Ground state of 16 particles with the logarithmic repulsion −ln r on an open cylinder

16 identical classical particles lie on the cylinder ρ = 1, 0 ≤ z ≤ 1 (ρ is the distance from the z axis). Each of the 120 pairs adds v = −ln r, with r the straight-line distance. Enclose the lowest energy E₀ over all configurations.

Bounds, including the cost of any other n, are rounded outwards (lower ones down, upper ones up). Gaps come from the printed bounds.

The tangent in r² at r = 1.63 gives v ≥ 0.011419 − 0.18819r² (rounded outwards). All points lie in a ball of squared radius 1.25, so Σ_pairs r² ≤ 320, and E₀ ≥ −58.9. A regular 16-gon at ρ = 1 has the distances 0.39, 0.765, 1.111, 1.414, 1.663, 1.848, 1.962, 2. Unrounded, they give v = 0.9411, 0.2674, −0.1054, −0.3466, −0.5086, −0.6140, −0.6737, −0.6931, so E₀ ≤ −22.1.

The best of 600 numerical descents (point group D8d), with its particles grouped by place on the meridian, and with distances and energies from the unrounded positions:
particles | ρ | z | azimuths φ (°) | nearest r | Σv within
8 | 1 | 0 | 0 45 90 135 180 225 270 315 | 0.765 | −8.317766
8 | 1 | 1 | 23 68 113 158 203 248 293 338 | 0.765 | −8.317766
Pairs between rows add −30.801181. The total, verified and rounded up, gives E₀ ≤ −47.43671.

Let K(x, x′) = Σ_m K_m(s, s′) cos m(φ − φ′), s being the place on the meridian. If each K_m is a positive semidefinite form in a few functions of s, then Σ_ij K, with i = j included, is a sum of squares. Subtracting it and sharing the one-body terms among the pairs gives E₀ ≥ 120 min [v − 2K(x, x′) + W(x) + W(x′)] with W = −K(x, x)/15. With functions adapted to the trial configuration above, a semidefinite program picks K at sampled positions, and the minimum is then bounded rigorously on small cells that cover all positions. Its dual, the relaxed optimum, is a pair distribution that no configuration need have. The table gives its (uncertified) particle count and mean z in zones cut midway between the rows above. Gaps are relative to 16a|v′(a)| = 16.0, with a = 0.765 the median nearest distance.
functions for m = 0, 1, … | relaxed optimum | lower bound | gap | seconds
3 2 1 1 | 8 at ≈0, 8 at 1 | −51.26 | 24% | 6.6
4 2 2 2 2 | 8 at ≈0, 8 at 1 | −47.832 | 2.5% | 7.7
5 3 3 3 3 2 2 1 | 8 at ≈0, 8 at 1 | −47.43742 | 0.0044% | 8.1

A harmonic costs nothing on a thin ring where its own sum vanishes. On the trial's first row of 8, the unrounded angles give Σ_ij cos m(φ − φ′) = 0 for m = 1 to 7. Most of the best kernel's gap of 0.00071 is lost in passing from sampled positions to whole cells.

The number n of particles with z < 0.5 is 8 in the trial and 8 in the best kernel's relaxed optimum. Once n is fixed, pairs with two, one or no particles there can have separate minima. For n = 8 a new kernel gives 28 × (−0.39607051) + 64 × (−0.39468197) + 28 × (−0.3959893) ≥ −47.43733. One more kernel is made for n = 0 to 7 together and one for n = 9 to 16 together (19 s in all), and each n takes the best bound from any kernel, the earlier ones included:
n | E, at least
0 to 5 | −45.49970
6 | −46.25389
7 | −47.04507
8 | −47.43733
9 | −47.04576
10 | −46.22079
11 to 16 | −45.37580
Every ground state thus has n = 8, and any other n costs at least 0.39 more. In all, −47.43733 ≤ E₀ ≤ −47.43671, a gap of 0.0039% against the tangent's 72%.